Choosing moments to bound the energy of the cation of 3-aminoacrolein in the extended Hubbard model

The neutral parent is C₃H₅NO, with the SMILES NC=CC=O. Its five heavy atoms, numbered in that order, have one π orbital each, and the four bonds are 1–2–3–4–5. The Hamiltonian is H = −t Σ hᵢⱼ + Σ εᵢnᵢ + U Σ nᵢ↑nᵢ↓ + V Σ (nᵢ − zᵢ)(nⱼ − zⱼ), where hᵢⱼ = Σσ (c†ᵢσ cⱼσ + h.c.) hops along a bond. Here t = 1, U = 3 and V = 0.5 on the bonds, so energies are in units of t. The site energy εᵢ is −3 on nitrogen 1, −1 on oxygen 5, and 0 elsewhere. The core charge zᵢ is 2 on atom 1, and 1 elsewhere.

E₀ is the lowest energy of this finite lattice model with five π electrons. Which of nine families of constraints raise a lower bound on it most?

Bounds are rounded outwards (lower ones down, upper ones up). Unless stated otherwise, gaps and percentages come from the printed numbers.

The Hückel levels are −3.333, −1.850, −0.867, 0.474 and 1.577, so five free electrons leave an open shell, with one in the orbital at −0.867, at a total of −11.23. With the interaction, the best determinant found gives E₀ ≤ −7.48256, and a numerical eigenvector of spin 1/2 over 100 determinants gives E₀ ≤ −7.79501. Their difference, 0.31245, serves as the correlation energy.

A ground state chosen with total Sᶻ = ½ makes the matrix ⟨A†B⟩ positive semidefinite for A, B in any list of operators, and has ⟨A†(Σnᵢ − 5)⟩ = ⟨A†(Sᶻ − ½)⟩ = 0, so the least ⟨H⟩ under these conditions is a lower bound. The first list has 1, cᵢσ, nᵢ, nᵢ↑nᵢ↓, cᵢ↑cᵢ↓, the spins Sᵢ and their adjoints. There are 145 unknown moments, and the bound is −9.49012. No state has the optimal moments found. They make atom 5 empty, single and double with probabilities p₀ = 0.000, p₁ = 1.000 and p₂ = 0.000, for which Cauchy–Schwarz limits |⟨h₄₅⟩| to √(8p₁)(√p₀ + √p₂) = 0.00, yet they have 1.57.

At atom 2 the equations of motion are
  [c₂↑, H] = −c₁↑ − c₃↑ + 3n₂↓c₂↑ + φc₂↑,
  [n₂↓c₂↑, H] = 3n₂↓c₂↑ + φn₂↓c₂↑ − (n₂↓c₁↑ − S⁻₂c₁↓ + c†₁↓c₂↑c₂↓) − (n₂↓c₃↑ − S⁻₂c₃↓ + c†₃↓c₂↑c₂↓),
where φ = 0.5(n₁ − 2) + 0.5(n₃ − 1) is the potential of the other atoms.
They suggest some of these nine candidates, each taken together with adjoints, spin-rotated images and i ↔ j:
- Hubbard operators: nᵢ↓cᵢ↑ on the 5 atoms
- hops: Σσ c†ᵢσ cⱼσ on the 4 bonds
- triplet pairs: cᵢ↑cⱼ↑ on the 4 bonds
- spin-dressed electrons: Sᶻᵢcⱼ↑ + S⁻ᵢcⱼ↓ on the 4 bonds
- charge-dressed electrons: nᵢcⱼ↑ on the 4 bonds
- electron triples: cᵢ↑cᵢ↓cⱼ↑ on the 4 bonds
- spin twists: Sᵢ×Sⱼ on the 4 bonds
- distant spin dressings: Sᶻᵢcₖ↑ + S⁻ᵢcₖ↓ on the 3 pairs i, k two bonds apart
- two-site density matrices: ρ ⪰ 0 on the 4 bonds

Each round tries every candidate left. The table gives the share of the remaining gap that it closes, and the best is kept. A row ends when its family is kept. We stop after six rounds. Figures for sets whose bounds aren't printed use unrounded values.

candidate | round 1 | round 2 | round 3 | round 4 | round 5 | round 6
Hubbard operators | 77%
hops | 54% | 25% | 0% | 0.2% | 1% | 3%
triplet pairs | <0.1% | 0% | 0% | 0% | 0% | 0%
spin-dressed electrons | <0.1% | 33% | 69%
charge-dressed electrons | 49% | 74%
electron triples | 1% | 33% | 17% | 0.2% | 0.4% | 0%
spin twists | 0% | 0% | 0% | 0% | 0% | 0%
distant spin dressings | <0.1% | 15% | 26% | 39%
two-site density matrices | 55% | 47% | 25% | 3% | 3%

round | added | moments | largest block | seconds for the kept set | E₀ ≥ | gap/correlation energy
1 | Hubbard operators | 205 | 14 | 0.1 | −8.19230 | 127%
2 | charge-dressed electrons | 343 | 18 | 0.2 | −7.89690 | 33%
3 | spin-dressed electrons | 550 | 26 | 0.5 | −7.82635 | 10%
4 | distant spin dressings | 741 | 32 | 1.2 | −7.81411 | 6.1%
5 | two-site density matrices | 741 | 32 | 1.7 | −7.81361 | 6.0%
6 | hops | 764 | 32 | 1.6 | −7.81300 | 5.8%

The electron triples work together with the Hubbard operators: they raise the bound by 0.021 in round 1, but by 0.133 in round 2. Once the Hubbard operators are in, the gain from two-site density matrices falls from 0.933 to 0.186. Leaving one family out of the final set multiplies its gap by 4.7 (Hubbard operators), 3.1 (charge-dressed electrons), 3.1 (spin-dressed electrons), 1.67 (distant spin dressings), 1.05 (two-site density matrices) and 1.03 (hops).

Here are some uncertified moments of the optima found, beside the trial state's. Spin correlations are left out where the energy needn't fix them yet.

moment | round 1 | round 2 | round 6 | trial state
⟨n₁⟩ | 1.548 | 1.518 | 1.508 | 1.514
⟨n₂⟩ | 0.772 | 0.756 | 0.721 | 0.713
⟨n₃⟩ | 0.854 | 0.864 | 0.869 | 0.871
⟨n₄⟩ | 0.802 | 0.829 | 0.848 | 0.846
⟨n₅⟩ | 1.025 | 1.034 | 1.054 | 1.056
⟨n₁↑n₁↓⟩ | 0.556 | 0.531 | 0.524 | 0.530
⟨n₂↑n₂↓⟩ | 0.080 | 0.080 | 0.076 | 0.076
⟨n₃↑n₃↓⟩ | 0.073 | 0.080 | 0.091 | 0.092
⟨n₄↑n₄↓⟩ | 0.070 | 0.075 | 0.092 | 0.093
⟨n₅↑n₅↓⟩ | 0.097 | 0.109 | 0.134 | 0.136
⟨h₁₂⟩ | 1.343 | 1.346 | 1.381 | 1.396
⟨h₂₃⟩ | 1.038 | 1.015 | 0.991 | 0.981
⟨h₃₄⟩ | 1.095 | 1.087 | 1.062 | 1.053
⟨h₄₅⟩ | 1.265 | 1.257 | 1.322 | 1.330
⟨S₁·S₂⟩ | – | – | −0.253 | −0.255
⟨S₂·S₃⟩ | – | – | −0.132 | −0.125
⟨S₃·S₄⟩ | – | – | −0.216 | −0.211
⟨S₄·S₅⟩ | – | – | −0.356 | −0.358

The mean occupations per one-electron orbital, each rounded on its own, are:

level | round 1 | round 2 | round 6 | trial state
−3.333 | 1.879 | 1.855 | 1.849 | 1.857
−1.850 | 1.803 | 1.801 | 1.856 | 1.859
−0.867 | 1.095 | 1.091 | 1.067 | 1.058
0.474 | 0.191 | 0.204 | 0.155 | 0.149
1.577 | 0.032 | 0.048 | 0.073 | 0.076

With the multipliers checked in interval arithmetic, the families kept give −7.81300 ≤ E₀ ≤ −7.79501. For other values of V, here is the bracket with the first list and Hubbard operators, and the share of it that one more family closes.

V | 0 | 0.375 | 0.75 | 1.5 | 3
E₀ ≤ | −7.601 | −7.742 | −7.910 | −8.370 | −10.844
E₀ ≥ | −7.816 | −8.093 | −8.409 | −9.261 | −12.244
hops | 0.5% | 21% | 30% | 38% | 51%
triplet pairs | 0% | 0% | 0% | 0% | 0%
spin-dressed electrons | 72% | 40% | 22% | 10% | 17%
charge-dressed electrons | 56% | 72% | 78% | 80% | 88%
electron triples | 0% | 37% | 24% | 14% | 27%
spin twists | 0% | 0% | 0% | 0% | 0%
distant spin dressings | 34% | 18% | 10% | 4% | 2%
two-site density matrices | 34% | 46% | 45% | 34% | 38%